Frustrating spins 1 on a fan of 5 triangles

All 7 sites have spin s = 1. H = Σ J Sᵢ·Sⱼ over 11 bonds:
J = 2 on 1–7, 2–3, 4–5, 6–7
J = 1 on 2–7, 5–7
J = x on 1–2, 3–4, 3–7, 4–7, 5–6
As x rises from 0, bound the first point x* at which the ground state's total spin changes.

Bounds are rounded outwards (lower ones down, upper ones up), and the intercepts and slopes of the states' lines are rounded up. Percentages come from the printed bounds.

Write H = A + xB. For x ≤ 0, Lieb–Mattis applies to the sublattices {1,2,5,6} and {3,4,7}, of spins 4×1 = 4 and 3×1 = 3, so S = 1. Let E be the lowest energy with S = 1, and F that of the other 7 sectors. Certified diagonalization (<0.1 s) gives, at x = 0:
S | multiplets | energy ≥ | slope ⟨B⟩ ≤
0 | 36 | −12.695 | 2.070
1 | 91 | −14.665 | 2.557
2 | 105 | −13.161 | 3.045
3 | 84 | −11.272 | 2.182
4 | 49 | −7.865 | 2.994
The 3 sectors left out have energy ≥ −3.980.

Split B into solvable pieces, with S(…) summing spins:
  0.5 S(3,4,7)² ≥ 0
  S₁·S₂ ≥ −1×(1 + 1) = −2; likewise S₅·S₆
Subtract the squares' s(s+1) terms, 1.5×2 = 3. So B ≥ −2×2 − 3 = −7. By Weyl, F ≥ −13.161 − 7x while E's state at x = 0 gives E ≤ −14.664 + 2.557x, so x* ≥ 1.503/9.557 ≥ 0.157.

E and F are concave, so they lie above their chords and below their states' lines ⟨A⟩ + x⟨B⟩. The spin holds while one of E's lines is under F's chords, and has changed once one of F's lines is under E's chords. A coarse scan first finds the spin changed at x = 2, so start there.
x = 2: E ≥ −18.806 with line −10.015 − 4.394x, and F ≥ −19.147 (S = 0) with line −8.783 − 5.181x.
  −14.664 + 2.557x minus F's chord is −1.503 at 0 and 9.597 at 2, so x* ≥ 2×1.503/11.1 ≥ 0.27.
  −8.783 − 5.181x minus E's chord is 5.882 at 0 and −0.339 at 2, so x* ≤ 2×5.882/6.221 ≤ 1.90.
x = 1: E ≥ −15.084 with line −12.349 − 2.734x, and F ≥ −14.449 (S = 0) with line −10.369 − 4.078x.
  −14.664 + 2.557x minus F's chord is −1.503 at 0 and 2.342 at 1, so x* ≥ 1×1.503/3.845 ≥ 0.39.
  −8.783 − 5.181x minus E's chord is 1.12 at 1 and −0.339 at 2, so x* ≤ 1 + 1×1.12/1.459 ≤ 1.77.
x = 0.7: E ≥ −14.411 with line −13.237 − 1.676x, and F ≥ −13.323 (S = 0) with line −10.988 − 3.335x.
  [0, 0.7] is safe: at worst, where two of E's lines meet at 1.427/4.233, −13.802 < −13.240.
  [0.7, 1] is safe: at worst, at 1, −15.083 < −14.449.
  −12.349 − 2.734x minus F's chord is −0.634 at 1 and 1.33 at 2, so x* ≥ 1 + 1×0.634/1.964 ≥ 1.32.
x = 1.5: E ≥ −16.744 with line −11.044 − 3.798x, and F ≥ −16.665 (S = 0) with line −9.571 − 4.728x.
  [1, 1.5] is safe: at worst, at 1.5, −16.741 < −16.665.
  −11.044 − 3.798x minus F's chord is −0.076 at 1.5 and 0.507 at 2, so x* ≥ 1.5 + 0.5×0.076/0.583 ≥ 1.565.
  −9.571 − 4.728x minus E's chord is 0.081 at 1.5 and −0.221 at 2, so x* ≤ 1.5 + 0.5×0.081/0.302 ≤ 1.635.
x = 1.65: E ≥ −17.3299 with line −10.7078 − 4.0133x, and F ≥ −17.3853 (S = 0) with line −9.3391 − 4.8764x.
  −10.7078 − 4.0133x minus F's chord is −0.06275 at 1.5 and 0.055555 at 1.65, so x* ≥ 1.5 + 0.15×0.06275/0.118305 ≥ 1.579.
  −9.3391 − 4.8764x minus E's chord is 0.0903 at 1.5 and −0.05526 at 1.65, so x* ≤ 1.5 + 0.15×0.0903/0.14556 ≤ 1.594.
x = 1.59: E ≥ −17.0915 with line −10.8395 − 3.9319x, and F ≥ −17.0944 (S = 0) with line −9.4323 − 4.8189x.
  −10.8395 − 3.9319x minus F's chord is −0.07235 at 1.5 and 0.003179 at 1.59, so x* ≥ 1.5 + 0.09×0.07235/0.075529 ≥ 1.5862.
  −9.4323 − 4.8189x minus E's chord is 0.08335 at 1.5 and −0.002851 at 1.59, so x* ≤ 1.5 + 0.09×0.08335/0.086201 ≤ 1.5871.

So 1.5862 ≤ x* ≤ 1.5871. The width is 0.057% of the lower end, and Weyl's bound reached 9.9% of that end. To first order in x, S = 0 would cross at (−12.695 + 14.665)/(2.557 − 2.07) ≈ 4.05. Classical spins start to cant near 0.189. Further diagonalization finds a ground state with S = 0 at x = 1.6, 2, 3, 5 and 10.